A gap by homotopy, when a simple bound is too crude: 4 electrons in 5 orbitals of [H₃C···H···CH₂CH=CH₂]⁺ with H1 1.48 Å from C2 and 1.21 Å from C6

The reacting complex [H₃C···H···CH₂CH=CH₂]⁺, with H1 1.48 Å from C2 and 1.21 Å from C6, in a straight line. Bond lengths in Å: C6–H9 1.09. We keep 4 electrons in 5 localized RHF/6-31G orbitals, and freeze the other 28. Filled in the mean field: 1 = σ(C2–H1–C6), 2 = σ(C6–H9). Empty: 3 = σ*(H1–C2), 4 = σ*(H1–C6), 5 = σ*(C6–H9).
H = Σ h_pq E_pq + ½ Σ (pq|rs) (E_pq E_rs − δ_qr E_ps), where E_pq = a†_p↑ a_q↑ + a†_p↓ a_q↓. It is defined by these rounded integrals, in millihartree, with h_pq = h_qp and (pq|rs) = (qp|rs) = (rs|pq). Any others are small, and are set to zero.
h11 = −2130, h22 = −2273, h33 = −1227, h44 = −1515, h55 = −1361, h12 = −125, h13 = −216, h14 = 91, h15 = −41, h23 = 18, h24 = 60, h25 = −133, h34 = 210, h35 = −28, h45 = 54
(11|11) = 574, (11|22) = 349, (11|33) = 443, (11|44) = 537, (11|55) = 336, (22|22) = 691, (22|33) = 228, (22|44) = 462, (22|55) = 636, (33|33) = 580, (33|44) = 349, (33|55) = 220, (44|44) = 626, (44|55) = 448, (55|55) = 638
(12|12) = 14, (13|13) = 105, (14|14) = 126, (15|15) = 11, (23|23) = 6, (24|24) = 29, (25|25) = 157, (34|34) = 28, (35|35) = 2, (45|45) = 25
(11|12) = 24, (11|13) = 86, (11|14) = 64, (11|15) = −1, (11|23) = 14, (11|24) = −28, (11|25) = 68, (11|34) = 54, (11|35) = −3, (11|45) = −18, (22|12) = 15, (22|13) = 67, (22|14) = −86, (22|15) = 28, (22|23) = −32, (22|24) = −9, (22|25) = 6, (22|34) = −18, (22|35) = 4, (22|45) = −8, (33|12) = 3, (33|13) = −67, (33|14) = 77, (33|15) = −5, (33|23) = 25, (33|24) = −14, (33|25) = 28, (33|34) = 43, (33|35) = −1, (33|45) = −11, (44|12) = 24, (44|13) = 115, (44|14) = −30, (44|15) = 2, (44|23) = −3, (44|24) = −19, (44|25) = 114, (44|34) = 22, (44|35) = −7, (44|45) = −3, (55|12) = 8, (55|13) = 64, (55|14) = −85, (55|15) = 24, (55|23) = −29, (55|24) = −4, (55|25) = −25, (55|34) = −18, (55|35) = 6, (55|45) = −2
(12|13) = 13, (12|14) = −5, (12|15) = 9, (12|23) = 4, (12|24) = −17, (12|25) = 14, (12|34) = 2, (12|35) = 2, (12|45) = −14, (13|14) = 3, (13|15) = 2, (13|23) = −6, (13|24) = −7, (13|25) = 20, (13|34) = 18, (13|35) = −2, (13|45) = −4, (14|15) = −7, (14|23) = 10, (14|24) = 1, (14|25) = −35, (14|34) = 51, (14|35) = 1, (14|45) = −8, (15|23) = 1, (15|24) = −12, (15|25) = −6, (15|34) = −2, (15|35) = 4, (15|45) = −14, (23|24) = −6, (23|25) = 4, (23|34) = 4, (23|35) = 1, (23|45) = −4, (24|25) = −9, (24|34) = −4, (24|35) = −3, (24|45) = 23, (25|34) = −7, (25|35) = −13, (25|45) = 3, (34|45) = −6, (35|45) = −4

The aim is a proved window on the lowest singlet level, starting from an operator below H whose levels can be written down. The exact low levels and their states were computed first, by diagonalization. No proof relies on them, but they were used to pose the problem, and help to choose where to start, which bounds to try or keep and when to stop. A ket such as |u2d00⟩ is the normalized, spin-adapted configuration with those occupations n1, n2, …, where u and d are single electrons that raise and lower the running spin by ½ (Condon–Shortley phases, creators in orbital order). Numbers are shown rounded, so 0.00 need not be exactly zero, and bounds are rounded outwards. Any number whose inputs aren't all shown comes from unrounded values, and a list of the lowest or largest may stop within a tie.

Setting up
E₁ ≤ E₂ ≤ … are the levels of H on the 50 singlet configurations of 4 electrons.
Measure energies from ⟨22000|H|22000⟩ = 2h11 + 2h22 + (11|11) + (22|22) + 4(11|22) − 2(12|12) = −2·2130 − 2·2273 + 574 + 691 + 4·349 − 2·14 = −6173. The mean field of |22000⟩, F_pq = h_pq + Σ_r n_r [(pq|rr) − ½(pr|rq)], has F11 = −872, F22 = −898, F33 = 4, F44 = 328, F55 = 415, F12 = −86, F34 = 285, F35 = −32 and F45 = 18, with the rest at most 1 in size.
The lowest diagonal energies:
  |22000⟩ at 0
  ⟨u2d00|H|u2d00⟩ = F33 − F11 − (11|33) + 2(13|13) = 4 + 872 − 443 + 2·105 = 643 (σ(C2–H1–C6) → σ*(H1–C2))
  ⟨2ud00|H|2ud00⟩ = F33 − F22 − (22|33) + 2(23|23) = 4 + 898 − 228 + 2·6 = 686 (σ(C6–H9) → σ*(H1–C2))
  ⟨2u0d0|H|2u0d0⟩ = F44 − F22 − (22|44) + 2(24|24) = 328 + 898 − 462 + 2·29 = 822 (σ(C6–H9) → σ*(H1–C6))

A trial state for E₁
Let ψ be the normalized lowest state in a trial space of selected configurations, with the mean μ (an upper bound), the residual r = (H − μ)ψ and the variance σ² = |r|². Select |22000⟩. Then μ = 0.0 and σ² = 59300. Adding a configuration f, with residual r and Δ = H_ff − μ, should lower μ by the second-order gain √(Δ²/4 + r²) − Δ/2 ≈ r²/Δ. Each addition cancels its share of σ², but brings new residuals.
Candidates to add:
  |20002⟩ (σ(C6–H9)² → σ*(C6–H9)²): r = 157, Δ = 1725, gain 14, share 42%
  |ud0ud⟩: r = 47, Δ = 1539.5, gain 1.4, share 4%
  |02200⟩ (σ(C2–H1–C6)² → σ*(H1–C2)²): r = 105, Δ = 1344, gain 8.2, share 19%
  |02020⟩ (σ(C2–H1–C6)² → σ*(H1–C6)²): r = 126, Δ = 1704, gain 9.3, share 27%
Add |20002⟩, |02200⟩ and |02020⟩, the best three of these for μ. Then μ = −30.9 and σ² = 9690. If the first level is E and the second is at least β > μ, then ⟨(H − E)(H − β)⟩ ≥ 0 gives Temple's bound E ≥ μ − σ²/(β − μ), whose last term is the loss.

Dropping every square
For any occupations ν, put ρ_pp = n_p − ν_p and, for p < q, ρ_pq = E_pq + E_qp. With a and b running over these pairs, H = c + Σ u_a ρ_a + W, where W = ½ Σ (a|b) ρ_a ρ_b and u_pq = h_pq + Σ_r [ν_r (pq|rr) − ½(pr|rq)]. Any part of W with a positive definite matrix is a sum of squares and can be dropped, as in Onsager's argument.
Take ν from |22000⟩, so that u_pq = F_pq + ½ Σ_r (ν_r − 1)(pr|rq):
  u11 = −872 + ½(574 + 14 − 105 − 126 − 11) = −699
  u22 = −898 + ½(14 + 691 − 6 − 29 − 157) = −641.5
  u33 = 4 + ½(105 + 6 − 580 − 28 − 2) = −245.5
  u44 = 328 + ½(126 + 29 − 28 − 626 − 25) = 66
  u55 = 415 + ½(11 + 157 − 2 − 25 − 638) = 166.5
  u12 = −86 + ½(24 + 15 + 6 − 1 + 6) = −61
  u13 = 0 + ½(86 + 4 + 67 − 51 − 4) = 51
  u14 = 0 + ½(64 − 17 − 18 + 30 + 14) = 36.5
  u34 = 285 + ½(3 − 6 − 43 − 22 + 4) = 253
  u15 = −0.5, u23 = −12.5, u24 = −1, u25 = 8, u35 = −28.5, u45 = 12.5
There W has the mean ½ Σ (pq|pq)⟨ρ_pq²⟩ = 105 + 126 + 11 + 6 + 29 + 157 = 434, so c = −434. The rounded matrix (a|b) is positive definite, by an exact check, once 1 is added to each (pq|pq) with p < q. As ρ_pq² ≤ 4, this shows that W ≥ −½·1·4·10 = −20. That leaves the one-electron operator 2227 + Σ u_pq E_pq. Rotating the orbitals to diagonalize u turns its diagonal into −740.7, −606.8, −385.4, 168.1 and 211.3. The lowest fillings in this sector:
  22000, one singlet: 2227 − 2·740.65 − 2·606.774 = −467.85
  21100, one singlet: −467.85 + 606.8 − 385.43 = −246.5
  12100, one singlet: −467.85 + 740.65 − 385.4 = −112.6
  20200, one singlet: −467.85 + 2·606.77 − 2·385.43 = −25.2
  11200, one singlet: −467.85 + 740.65 + 606.8 − 2·385.43 = 108.7
  02200, one singlet: −467.8 + 2·740.65 − 2·385.43 = 242.6
  21010, one singlet: −467.85 + 606.77 + 168.1 = 307.0
So E₁ ≥ −468, E₂ ≥ −247, E₅ ≥ 108 and E₆ ≥ 242. With β = −247, which isn't above μ, there's no bound yet.

Putting the squares back gradually
Call that one-electron operator B. As V = H − B ≥ 0, every level of H(s) = B + sV rises with s. So start from a level of B that is high enough, and raise s, so that the level below rises towards it. A lower bound on that level there holds for all larger s, which leaves one level fewer to follow (Goerisch's and Plum's homotopy).
The eigenvalues θ₁ ≤ θ₂ ≤ … of H in a trial space of selected configurations (Ritz values) bound the levels from above. Their unit vectors φ_k, with the largest coefficient positive, have residuals r_k = (H − θ_k)φ_k outside that space. Lehmann's bound is Temple's for m states at once. If level m + 1 is at least β > θ_m, then levels 1 to m are at least the eigenvalues, in order, of the matrix L_kl = θ_k δ_kl − r_k·r_l/√((β − θ_k)(β − θ_l)). For every s, select the 44 configurations with at most three electrons moved from |22000⟩. Each bound is L's top eigenvalue. At each stage, scan all the remaining s up to 1, in steps of 0.02, and take the one with the highest bound plus 15s, which favours long steps. The rows show that s, up to two others near it and the one nearest the estimate. The homotopy was run from each of B's levels 3 to 8, in each of two trial spaces. The run below was picked, among those of at most four stages that raise s at least twice, for a wide gap at a low cost. A run with more stages reached β = 157 (computed).
At s = 0, θ₅ = 109 belongs to 0.47|20200⟩ − 0.46|02200⟩ + …, in which ⟨V⟩ = 997. So it should reach β = 242 near s = 133/997 = 0.13. From the scan:
  s = 0.08: θ₅ = 190.1, L55 = 190.1 − 50.9/51.9 = 189.1, level 5 ≥ 189
  s = 0.12: θ₅ = 231.5, L55 = 231.5 − 122/10.5 = 219.9, level 5 ≥ 219
  s = 0.14: θ₅ = 252.2, too far
  s = 0.16: θ₅ = 272.8, too far
Take s = 0.12, so E₅ ≥ 219.
At s = 0.12, θ₄ = 91 belongs to 0.53|ud200⟩ − 0.46|udud0⟩ + …, in which ⟨V⟩ = 911. So it should reach β = 219 near s = 0.12 + 128/911 = 0.26. From the scan:
  s = 0.2: θ₄ = 161.4, L44 = 161.4 − 260/57.6 = 156.9, level 4 ≥ 156
  s = 0.24: θ₄ = 195.0, L44 = 195.0 − 388/24.0 = 178.8, level 4 ≥ 178
  s = 0.26: θ₄ = 211.4, L44 = 211.405 − 460/7.595 = 150.8, level 4 ≥ 150
Take s = 0.24, so E₄ ≥ 178.
At s = 0.24, θ₃ = 48 belongs to 0.73|u2d00⟩ + 0.44|2ud00⟩ + …, in which ⟨V⟩ = 629. So it should reach β = 178 near s = 0.24 + 130/629 = 0.45. From the scan:
  s = 0.36: θ₃ = 121.8, L33 = 121.8 − 25.9/56.2 = 121.3, level 3 ≥ 121
  s = 0.44: θ₃ = 168.7, L33 = 168.72 − 71.8/9.28 = 160.98, level 3 ≥ 160
  s = 0.46: θ₃ = 180.2, too far
Take s = 0.44, so E₃ ≥ 160.
At s = 0.44, θ₂ = 30 belongs to 0.70|2ud00⟩ − 0.45|u2d00⟩ + …, in which ⟨V⟩ = 571. So it should reach β = 160 near s = 0.44 + 130/571 = 0.67. From the scan:
  s = 0.58: θ₂ = 108.5, L22 = 108.46 − 193/51.5 = 104.7, level 2 ≥ 104
  s = 0.64: θ₂ = 141.0, L22 = 141.0 − 293/19.0 = 125.6, level 2 ≥ 125
  s = 0.66: θ₂ = 151.7, L22 = 151.71 − 332.9/8.29 = 111.6, level 2 ≥ 111
  s = 0.68: θ₂ = 162.4, too far
Take s = 0.64, so E₂ ≥ 125.

Closing the window on E₁
With β = 125, E₁ ≥ −30.9 − 9690/156 = −94. From here, aim for a window of at most 5 on E₁.

Improving the trial state for E₁
The largest |r| are 45 on |ud0ud⟩, 39 on |02ud0⟩ and 30 on |uu0dd⟩. Totals above each cut:
  above 20: eight configurations, gain 4.5, share 78%
  above 10: 14 configurations, gain 5.6, share 94%
  above 5: 21 configurations, gain 5.9, share 99%
  above 2: 30 configurations, gain 5.9, share 99.8%
This step's goal is to bring the window on E₁ below 4.6. Of the cuts on |r| that were tried (30, 20, 10 and 5), take the highest that meets the goal. Add all above 10, and then any whose new residuals are above it, which takes the trial space from four to 25 configurations. Then μ = −37.16 and σ² = 432. So E₁ ≥ −37.164 − 432/162 = −39.84.

Result
So E₁ lies in [−39.84, −37.16], a window of 2.68. Diagonalization gives E₁ = −37.435 and E₂ = 326 (computed).

A second case: two C–H σ bonds and one empty orbital of [H₃C···H···CH₂CH=CH₂]⁺ with H1 1.78 Å from C2 and 1.13 Å from C6

The reacting complex [H₃C···H···CH₂CH=CH₂]⁺, with H1 1.78 Å from C2 and 1.13 Å from C6, in a straight line. Bond lengths in Å: C2–H3 1.08. We keep 4 electrons in 5 localized RHF/6-31G orbitals, and freeze the other 28. Filled in the mean field: 1 = σ(C2–H3), 2 = σ(H1–C6). Empty: 3 = σ*(H1–C6), 4 = p(C2), 5 = σ*(C2–H3).
Now H has these integrals:
h11 = −2189, h22 = −1966, h33 = −1027, h44 = −1702, h55 = −1263, h12 = −32, h13 = 8, h14 = −42, h15 = −79, h23 = −116, h24 = −48, h25 = −16, h34 = −74, h35 = 3, h45 = −80
(11|11) = 705, (11|22) = 254, (11|33) = 215, (11|44) = 481, (11|55) = 640, (22|22) = 600, (22|33) = 585, (22|44) = 356, (22|55) = 241, (33|33) = 638, (33|44) = 310, (33|55) = 205, (44|44) = 572, (44|55) = 449, (55|55) = 642
(12|12) = 5, (13|13) = 1, (14|14) = 40, (15|15) = 158, (23|23) = 142, (24|24) = 69, (25|25) = 3, (34|34) = 20, (35|35) = 1, (45|45) = 26
(11|12) = −4, (11|13) = −15, (11|14) = −3, (11|15) = 10, (11|23) = 36, (11|24) = 78, (11|25) = 17, (11|34) = −27, (11|35) = −2, (11|45) = 3, (22|12) = 8, (22|13) = 7, (22|14) = 23, (22|15) = 35, (22|23) = 44, (22|24) = −96, (22|25) = −8, (22|34) = −30, (22|35) = −3, (22|45) = 12, (33|12) = 6, (33|13) = 8, (33|14) = 20, (33|15) = 26, (33|23) = −10, (33|24) = −107, (33|25) = −9, (33|34) = −11, (33|35) = −1, (33|45) = 12, (44|12) = 8, (44|13) = −5, (44|14) = 13, (44|15) = 113, (44|23) = 55, (44|24) = 74, (44|25) = 3, (44|34) = −38, (44|35) = −5, (44|45) = −2, (55|12) = −6, (55|13) = −13, (55|14) = −4, (55|15) = −36, (55|23) = 33, (55|24) = 72, (55|25) = 16, (55|34) = −25, (55|45) = −1
(12|14) = 13, (12|15) = 9, (12|23) = 6, (12|24) = 2, (12|25) = 2, (12|34) = −1, (12|35) = −1, (12|45) = 8, (13|14) = −1, (13|24) = −4, (13|25) = −1, (13|34) = 1, (13|45) = −1, (14|15) = 10, (14|23) = 7, (14|24) = 1, (14|25) = 7, (14|34) = −2, (14|35) = −2, (14|45) = 28, (15|23) = 8, (15|24) = 25, (15|25) = −6, (15|34) = −9, (15|35) = −6, (15|45) = −1, (23|24) = 1, (23|25) = 1, (23|34) = −46, (23|35) = −4, (23|45) = 3, (24|25) = 5, (24|34) = 2, (24|45) = −2, (25|45) = 7, (34|35) = 2, (34|45) = −1, (35|45) = −2

The aim is a proved window on the lowest singlet level, starting from an operator below H whose levels can be written down. Again the exact levels and states were used to pose the problem, and help to choose where to start, which bounds to try or keep and when to stop.

Setting up
E₁ ≤ E₂ ≤ … are the levels of H on the 50 singlet configurations of 4 electrons.
Measure energies from ⟨22000|H|22000⟩ = 2h11 + 2h22 + (11|11) + (22|22) + 4(11|22) − 2(12|12) = −2·2189 − 2·1966 + 705 + 600 + 4·254 − 2·5 = −5999. The mean field of |22000⟩ has F11 = −981, F22 = −863, F33 = 430, F44 = −137, F55 = 338, F12 = −28, F34 = −188, F35 = −8 and F45 = −65, with the rest at most 1 in size.
The lowest diagonal energies:
  |22000⟩ at 0
  ⟨u20d0|H|u20d0⟩ = F44 − F11 − (11|44) + 2(14|14) = −137 + 981 − 481 + 2·40 = 443 (σ(C2–H3) → p(C2))
  ⟨2u0d0|H|2u0d0⟩ = F44 − F22 − (22|44) + 2(24|24) = −137 + 863 − 356 + 2·69 = 508 (σ(H1–C6) → p(C2))
  |ud020⟩ at 836

A trial state for E₁
Select |22000⟩. Then μ = 0.0 and σ² = 54500.
Candidates to add:
  |20200⟩ (σ(H1–C6)² → σ*(H1–C6)²): r = 142, Δ = 1768, gain 11, share 37%
  |20020⟩ (σ(H1–C6)² → p(C2)²): r = 69, Δ = 1338, gain 3.5, share 9%
  |02020⟩: r = 40, Δ = 1121, gain 1.4, share 3%
  |02002⟩ (σ(C2–H3)² → σ*(C2–H3)²): r = 158, Δ = 1741, gain 14, share 46%
Add |20200⟩, |20020⟩ and |02002⟩, the best three of these for μ. Then μ = −28.66 and σ² = 6090.

Dropping every square
Take ν from |22000⟩, so that u_pq = F_pq + ½ Σ_r (ν_r − 1)(pr|rq):
  u11 = −981 + ½(705 + 5 − 1 − 40 − 158) = −725.5
  u22 = −863 + ½(5 + 600 − 142 − 69 − 3) = −667.5
  u33 = 430 + ½(1 + 142 − 638 − 20 − 1) = 172
  u44 = −137 + ½(40 + 69 − 20 − 572 − 26) = −391.5
  u55 = 338 + ½(158 + 3 − 1 − 26 − 642) = 84
  u23 = 0 + ½(44 + 10 − 2) = 26
  u24 = −1 + ½(13 − 96 + 46 − 74 − 7) = −60
  u34 = −188 + ½(−1 + 1 + 11 + 38 + 2) = −162.5
  u12 = −23.5, u13 = −3.5, u14 = −8, u15 = 9, u25 = −3.5, u35 = −6.5, u45 = −57
There W has the mean ½ Σ (pq|pq)⟨ρ_pq²⟩ = 1 + 40 + 158 + 142 + 69 + 3 = 413, so c = −413. The rounded matrix (a|b) is positive definite, by an exact check, once 0.5 is added to each (pq|pq) with p < q. As ρ_pq² ≤ 4, this shows that W ≥ −½·0.5·4·10 = −10. That leaves the one-electron operator 2363 + Σ u_pq E_pq. Rotating the orbitals to diagonalize u turns its diagonal into −736.4, −669.6, 217.9, −430.1 and 89.7. The lowest fillings in this sector:
  22000, one singlet: 2363 − 2·736.4 − 2·669.6 = −449.0
  21010, one singlet: −449.0 + 669.6 − 430.1 = −209.5
  12010, one singlet: −449.04 + 736.37 − 430.1 = −142.8
  20020, one singlet: −449.0 + 2·669.6 − 2·430.1 = 30.0
  11020, one singlet: −449.0 + 736.4 + 669.6 − 2·430.1 = 96.8
  02020, one singlet: −449.0 + 2·736.37 − 2·430.1 = 163.5
  21001, one singlet: −449.04 + 669.6 + 89.7 = 310.3
So E₁ ≥ −450, E₂ ≥ −210, E₅ ≥ 96 and E₆ ≥ 163. With β = −210, which isn't above μ, there's no bound yet.

Putting the squares back gradually
For every s, select the 44 configurations with at most three electrons moved from |22000⟩. The homotopy was run from each of B's levels 3 to 8, in each of two trial spaces. The run below was picked, among those of at most four stages that raise s at least twice, for a wide gap at a low cost. A run with more stages reached β = 143 (computed).
At s = 0, θ₅ = 97 belongs to 0.61|ud020⟩ + 0.48|02020⟩ + …, in which ⟨V⟩ = 782. So it should reach β = 163 near s = 66/782 = 0.08. From the scan:
  s = 0: θ₅ = 96.8, L55 = 96.8 − 3.78/66.2 = 96.7, level 5 ≥ 96
  s = 0.06: θ₅ = 144.2, L55 = 144.2 − 37.6/18.8 = 142.2, level 5 ≥ 142
  s = 0.08: θ₅ = 160.4, L55 = 160.355 − 75.2/2.645 = 131.9, the other entries lift the top eigenvalue to 132.4, level 5 ≥ 132
Take s = 0.06, so E₅ ≥ 142.
At s = 0.06, θ₄ = 81 belongs to 0.69|20020⟩ + 0.55|ud020⟩ + …, in which ⟨V⟩ = 842. So it should reach β = 142 near s = 0.06 + 61/842 = 0.13. From the scan:
  s = 0.06: θ₄ = 80.8, L44 = 80.8 − 39.3/61.2 = 80.2, level 4 ≥ 80
  s = 0.12: θ₄ = 130.3, L44 = 130.3 − 120/11.7 = 120.0, level 4 ≥ 120
  s = 0.14: θ₄ = 146.2, too far
  s = 0.16: θ₄ = 161.6, too far
Take s = 0.12, so E₄ ≥ 120.
At s = 0.12, θ₃ = −72 belongs to 0.79|u20d0⟩ + 0.49|2u0d0⟩ + …, in which ⟨V⟩ = 587. So it should reach β = 120 near s = 0.12 + 192/587 = 0.45. From the scan:
  s = 0.36: θ₃ = 64.7, L33 = 64.7 − 25.0/55.3 = 64.2, level 3 ≥ 64
  s = 0.44: θ₃ = 108.1, L33 = 108.1 − 71.8/11.9 = 102.1, level 3 ≥ 102
  s = 0.48: θ₃ = 129.5, too far
Take s = 0.44, so E₃ ≥ 102.
At s = 0.44, θ₂ = 58 belongs to 0.68|2u0d0⟩ − 0.66|u20d0⟩ + …, in which ⟨V⟩ = 531. So it should reach β = 102 near s = 0.44 + 44/531 = 0.52. From the scan:
  s = 0.44: θ₂ = 58.1, L22 = 58.1 − 90.8/43.9 = 56.0, level 2 ≥ 56
  s = 0.48: θ₂ = 79.2, L22 = 79.2 − 136/22.8 = 73.2, level 2 ≥ 73
  s = 0.5: θ₂ = 89.6, L22 = 89.6 − 164/12.4 = 76.4, level 2 ≥ 76
  s = 0.52: θ₂ = 100.0, L22 = 100.038 − 195/1.962 = 0.6, level 2 ≥ 0
Take s = 0.5, so E₂ ≥ 76.

Closing the window on E₁
With β = 76, E₁ ≥ −28.66 − 6090/105 = −87. From here, aim for a window of at most 5 on E₁.

Improving the trial state for E₁
The largest |r| are 37 on |02020⟩, 31 on |ud0ud⟩ and 28 on |20ud0⟩. Totals above each cut:
  above 30: two configurations, gain 2.0, share 38%
  above 20: six configurations, gain 3.5, share 79%
  above 10: 11 configurations, gain 4.1, share 95%
  above 5: 15 configurations, gain 4.3, share 99%
This step's goal is to bring the window on E₁ below 4.6. Of the cuts on |r| that were tried (30, 20 and 10), take the highest that meets the goal. Add all above 10, and then any whose new residuals are above it, which takes the trial space from four to 17 configurations. Then μ = −33.03 and σ² = 408. So E₁ ≥ −33.029 − 408/109 = −36.78.

Result
So E₁ lies in [−36.78, −33.02], a window of 3.76. Diagonalization gives E₁ = −33.257 and E₂ = 336 (computed).